7 repelling beads joined by 9 springs

Classical beads a to g move in three dimensions. Each of the springs ab, ad, ag, bc, be, bg, cd, cf, de has the energy r²/2, and each of the 21 pairs of beads adds 1/r³, r being their distance. Springs can cross. Enclose the lowest energy E₀.

Bounds are rounded outwards (lower ones down, upper ones up), the best c down, and energies in other dimensions up. Gaps come from the printed bounds.

For any w > 0, 1/r³ ≥ m(w) − wr²/2 with m = (5/2)(w/3)^(3/5), and equality at w = 3/r⁵. Giving each pair a weight w leaves Σ m(w) plus a quadratic form in the positions, with the matrix Ω = L − L(w), where L is the springs' graph Laplacian and L(w) that of the weights. So Ω ⪰ 0 proves E₀ ≥ Σ m(w).

Equal weights. The degrees are 3, 4, 3, 3, 2, 1, 2, and det(λ − L) = λ(λ − 4)(λ⁵ − 14λ⁴ + 71λ³ − 162λ² + 163λ − 56). Its lowest nonzero root, 0.7054, must cover the eigenvalue 7w of L(w), so w = 0.1007 (rounded down) and E₀ ≥ 6.85.

Paths. There are 9, 9, 3 pairs at graph distances D = 1, 2, 3. Try w = c/D⁵. By Cauchy–Schwarz a pair's r² is at most D times the sum of r² along a shortest path, so it loads each spring there by c/D⁴, shared equally among such paths. The loads, divided by c, are
bc: 1 + (10/3)/16 + 2/81 = 1.233
cf: 1 + 2/16 + 3/81 = 1.162
cd: 1 + (7/3)/16 + 1/81 = 1.1582
ad be: 1 + (7/3)/16 + (1/2)/81 = 1.152
bg: 1 + 2/16 + 1/81 = 1.1373
ab de: 1 + (4/3)/16 + (1/2)/81 = 1.0895
ag: 1 + 1/16 = 1.0625
Loads up to 1 keep Ω ⪰ 0, so c ≈ 0.8110. The unrounded c gives m ≈ 1.1405, 0.1426, 0.0422 and E₀ ≥ 11.67. Testing Ω directly allows c = 0.8742, for 12.21.

Free weights. E is convex in the Gram matrix of the beads, so its minimum in 6 dimensions is easy to find, and its unrounded distances give the best w, here rounded down.
pairs | D | r | w | m
ab | 1 | 1.286 | 0.852 | 1.17471
ad | 1 | 1.333 | 0.712 | 1.05476
ag | 1 | 1.268 | 0.914 | 1.22528
bc | 1 | 1.361 | 0.641 | 0.99033
be | 1 | 1.333 | 0.711 | 1.05387
bg | 1 | 1.289 | 0.841 | 1.16559
cd | 1 | 1.334 | 0.709 | 1.05210
cf | 1 | 1.294 | 0.826 | 1.15307
de | 1 | 1.309 | 0.779 | 1.11324
ac | 2 | 1.910 | 0.118 | 0.35875
ae | 2 | 1.844 | 0.14 | 0.39751
bd | 2 | 1.552 | 0.333 | 0.66855
bf | 2 | 2.549 | 0.0278 | 0.15069
ce | 2 | 1.832 | 0.145 | 0.40596
cg | 2 | 2.426 | 0.0356 | 0.17480
df | 2 | 2.487 | 0.0315 | 0.16243
dg | 2 | 2.388 | 0.0386 | 0.18349
eg | 2 | 2.343 | 0.0424 | 0.19413
af | 3 | 3.124 | 0.01 | 0.08160
ef | 3 | 3.001 | 0.0123 | 0.09239
fg | 3 | 3.528 | 0.00548 | 0.05688
Ω has the diagonal 0.254, 0.594, 0.525, 0.397, 0.17, 0.087, 0.123, and exact elimination finds only the positive pivots 0.254, 0.508, 0.305, 0.004, 0.001, 0.0005. So E₀ ≥ 12.9101. Weights of 14 digits (<0.01 s) give 12.918701, and with the best of 150 descents in 3D,
12.918701 ≤ E₀ ≤ 12.918702.

Relative to the upper bound, the gap is 47% with equal weights, 9.7% with paths, 5.5% with the best c and under 0.0001% with free weights. The relaxed optimum spans 3 dimensions (numerically), with Σx² = 8.26, 3.07, 1.43 along its principal axes. The best energies found in 1D (19.9160) and in 2D (13.9572) obey the same bound.